Weighted cluster bounds for the Hubbard model on a branched chain with four sites per cell at n = 1

Spin-½ electrons move on an infinite one-dimensional lattice with sites A, B, C and D in each cell. Each cell's bonds, with the far end's cell offset in brackets, are of three types:
  α: A–C
  β: B–D
  γ: C–D, B–C(1)
Coordination numbers are 1 for A, 2 for B and D, and 3 for C.

  H = −Σ_bonds t T_ij + Σ_sites (U/2) q_i²,

with T_ij = Σ_σ (c†_iσ c_jσ + h.c.) and q_i = n_i − 1. Here t = 1 and U = 4. There is n = 1 electron per site, and e is the ground-state energy per site. How well do clusters of 2 to 8 sites, and stars, bound e from below?

Bounds are rounded outwards (lower ones down, upper ones up), and levels are rounded down unless marked “about”. Unless stated otherwise, gaps and percentages come from the printed numbers.

Single bonds. Sharing each site's terms equally among its bonds writes H as a sum of two-site operators h.
  α, 1 per cell (1 = A, 2 = C): h = −T_12 + 2 q_1² + (2/3) q_2². With N = 0 to 4 electrons the lowest levels are 8/3, 4/3 − (1/3)√13 ≥ 0.1314, 4/3 − (2/3)√13 ≥ −1.0704, 4/3 − (1/3)√13 ≥ 0.1314 and 8/3.
  β, 1 per cell (1 = B, 2 = D): h = −T_12 + (q_1² + q_2²). The levels are 2, 0, 1 − √5 ≥ −1.2361, 0 and 2.
  γ, 2 per cell (1 = C, 2 = D): h = −T_12 + (2/3) q_1² + q_2². The levels are 5/3, 5/6 − (1/6)√37 ≥ −0.1805, −4/3, 5/6 − (1/6)√37 ≥ −0.1805 and 5/3.
The minima add, so e ≥ [−1.0704 − 1.2361 + 2 × (−1.3334)]/4 ≥ −1.2434.

Stars. Give each site its own terms and half of each of its bonds. Its neighbours then enter through a single orbital 2, with hopping ½√(Σt²).
  A: Σt² = 1², so h = −0.5 T_12 + 2 q_1², with lowest levels 2, 1 − 0.5√5 ≥ −0.1181, 1 − √2 ≥ −0.4143, 1 − 0.5√5 ≥ −0.1181 and 2 for N = 0 to 4.
  B and D: Σt² = 2 × 1², so h = −√0.5 T_12 + 2 q_1², with lowest levels 2, 1 − 0.5√6 ≥ −0.2248, 1 − √3 ≥ −0.7321, 1 − 0.5√6 ≥ −0.2248 and 2 for N = 0 to 4.
  C: Σt² = 3 × 1², so h = −√0.75 T_12 + 2 q_1², with lowest levels 2, 1 − 0.5√7 ≥ −0.3229, −1, 1 − 0.5√7 ≥ −0.3229 and 2 for N = 0 to 4.
So e ≥ [−0.4143 + 2 × (−0.7321) − 1.0000]/4 ≥ −0.7197.

Upper bounds come from trial states. Uncorrelated sites, filled at random so as to minimize just the on-site terms, have energy 0. A Hartree–Fock state in a doubled cell (local spins up to 0.44, hardly any net spin) gives e ≤ −0.4616. Matrix-product states of bond dimension 16 and 40 give e ≤ −0.5628 and −0.5636. A gap is the distance from a lower bound to −0.5636, relative to the energy 0.5636 gained over the uncorrelated sites.

Anderson's clusters. Averaging a ground state over the lattice's symmetries keeps its energy and gives equivalent terms equal means. The equivalent sites are B ~ D. So if a cluster operator h has the same total coefficient, for each type of term, as one cell of H, then 4e = ⟨h⟩, which is at least the lowest level λ of h over all sectors of particle number and Sᶻ. Particle–hole symmetry makes a chemical potential unnecessary. A cluster's means refer to the lowest state of h, or to a mixture if there are several. Several clusters (I, II, …) may share h, and then their λ add. In equal sharing, each of them counts once for every symmetric copy that it has per cell. The table gives the lower bound on e when each total is shared equally, and when the shares are optimized. Sites are named by position, so B1 is site B of cell 1.
row | sites | shape | bonds | largest sector | equal weights | optimized | gap | seconds
(a) | A0 C0 D0; B0 C0 D0 | path; path | 1α 1γ; 1β 1γ | 9 | −0.8070 | −0.7508 | 33% | <0.1
(b) | A0 B0 C0 D0 | path | 1α 1β 1γ | 36 | −0.7767 | −0.7046 | 25% | <0.1
(c) | B0 D0 A1 C1 D1 | tree | 1α 1β 2γ | 100 | −0.6767 | −0.6142 | 9.0% | 0.1
(d) | A0 B0 C0 D0 A1 C1 | path | 2α 1β 2γ | 400 | −0.6612 | −0.6612 | 17% | <0.1
(e) | B0 D0 A1 B1 C1 D1 | tree | 1α 2β 2γ | 400 | −0.6273 | −0.5962 | 5.8% | 0.2
(f) | A0 B0 C0 D0 A1 C1 D1 | tree | 2α 1β 3γ | 1225 | −0.6611 | −0.5777 | 2.5% | 1
(g) | B0 C0 D0 A1 B1 C1 D1 | tree | 1α 2β 3γ | 1225 | −0.6720 | −0.5740 | 1.8% | 1
(h) | B0 A1 B1 C1 D1 A2 C2 D2 | tree | 2α 1β 4γ | 4900 | −0.6753 | −0.5738 | 1.8% | 7
With equal weights (f), (g) and (h) each lose to some smaller cluster. Optimized, (c) with 5 sites beats every equal-weight row.

Number the sites as listed, from 1. Row (a) has bonds α 12, γ 23 in I and β 13, γ 23 in II. Its optimized weights round to
  h on I = −T_12 − 0.7 T_23 + 2 q_1² − 0.19 q_3² + 1.73 q_2².
  h on II = −T_13 − 1.3 T_23 + 0.04 q_1² + 4.15 q_3² + 0.27 q_2².
With 0, 1, 2, … electrons the lowest levels are about 3.54, 0.60, −1.288, −1.288, −1.288, 0.60, 3.54 on I; 4.46, −0.28, −1.66, −1.715, −1.66, −0.28, 4.46 on II. The proved minima give e ≥ [−1.2879 − 1.7152]/4 ≥ −0.7508.

Row (c) has bonds α 34, β 12, γ 14 45. Its optimized weights round to
  h = −T_34 − T_12 − 1.45 T_14 − 0.55 T_45 + 2 q_3² + 3.57 q_1² + 0.51 q_2² − 0.08 q_5² + 2 q_4².
The levels are about 8.00, 3.28, 0.01, −1.66, −2.458, −2.457, −2.458, −1.66, 0.01, 3.28, 8.00. The proved minimum gives e ≥ −2.4577/4 ≥ −0.6145. A separate certificate, not shown, has less rounded coefficients, and its own minimum over all particle numbers gives −0.6142.

Row (e) has bonds α 35, β 12 46, γ 15 56. Its optimized weights round to
  h = −T_35 − (T_12 + T_46)/2 − 2(T_15 + T_56)/2 + 2 q_3² + 4.17(q_1² + q_6²)/2 − 0.17(q_2² + q_4²)/2 + 2 q_5².
The levels are about 8.00, 4.22, 1.17, −0.68, −2.03, −2.26, −2.385, −2.26, −2.03, −0.68, 1.17, 4.22, 8.00. The proved minimum gives e ≥ −2.3848/4 = −0.5962.

Row (g) has bonds α 46, β 13 57, γ 16 23 67. In its certificate, h is the sum over rows of the coefficient times the average of the operators.
operators | equal share | mean at equal shares (uncertified) | optimized coefficient, rounded
T_ij on β bonds, total −1:
  T_13 | 1/2 | 0.71 | −0.85
  T_57 | 1/2 | 1.32 | −0.15
T_ij on γ bonds, total −2:
  T_16 | 1/3 | 0.82 | −1.01
  T_23 | 1/3 | 1.46 | −0.33
  T_67 | 1/3 | 0.68 | −0.66
q_i² on B and D, total 4:
  q_1² | 1/4 | 0.17 | 2.06
  q_3² | 1/4 | 0.24 | 1.31
  q_5² | 1/4 | 0.15 | −0.02
  q_7² | 1/4 | 0.20 | 0.65
q_i² on C, total 2:
  q_2² | 1/2 | 0.19 | −0.04
  q_6² | 1/2 | 0.29 | 2.04
The terms that leave no choice add −T_46 + 2 q_4².
The levels are about 8.00, 4.38, 1.49, −0.32, −1.64, −2.24, −2.298, −2.296, −2.298, −2.24, −1.64, −0.32, 1.49, 4.38, 8.00. The proved minimum gives e ≥ −2.2979/4 ≥ −0.5745. A separate certificate with less rounded coefficients gives −0.5740. Equal weights let ⟨T_23⟩ exceed ⟨T_67⟩ by 0.78, and the optimum brings both to about 0.78.

Reweighting (g) gains 0.0980, or 90% of its gap at equal weights. By the unrounded bounds of separate runs, reweighting only T_ij gives 29% of that gain and only q_i² gives 28%.

The gap 0.0104 of (g) splits among the terms of H by the difference of their uncertified means:
term | coefficient per site | mean in the bound | in the best trial state | part of the gap
T_ij on α bonds | −0.25 | 1.1074 | 1.1947 | −0.0218
T_ij on β bonds | −0.25 | 1.2209 | 1.2312 | −0.0026
T_ij on γ bonds | −0.5 | 0.7767 | 0.6879 | 0.0444
q_i² on A | 0.5 | 0.1340 | 0.1409 | 0.0035
q_i² on B and D | 1 | 0.2071 | 0.1976 | −0.0095
q_i² on C | 0.5 | 0.2448 | 0.2375 | −0.0037
These approximate parts add up to 0.0103.

Result: −0.5738 ≤ e ≤ −0.5636, a gap of 1.8%. The lower bound comes from row (h), by a separate certificate that is not shown. The best mean-field energy found, −0.4616, is too high by 0.1020 to 0.1122.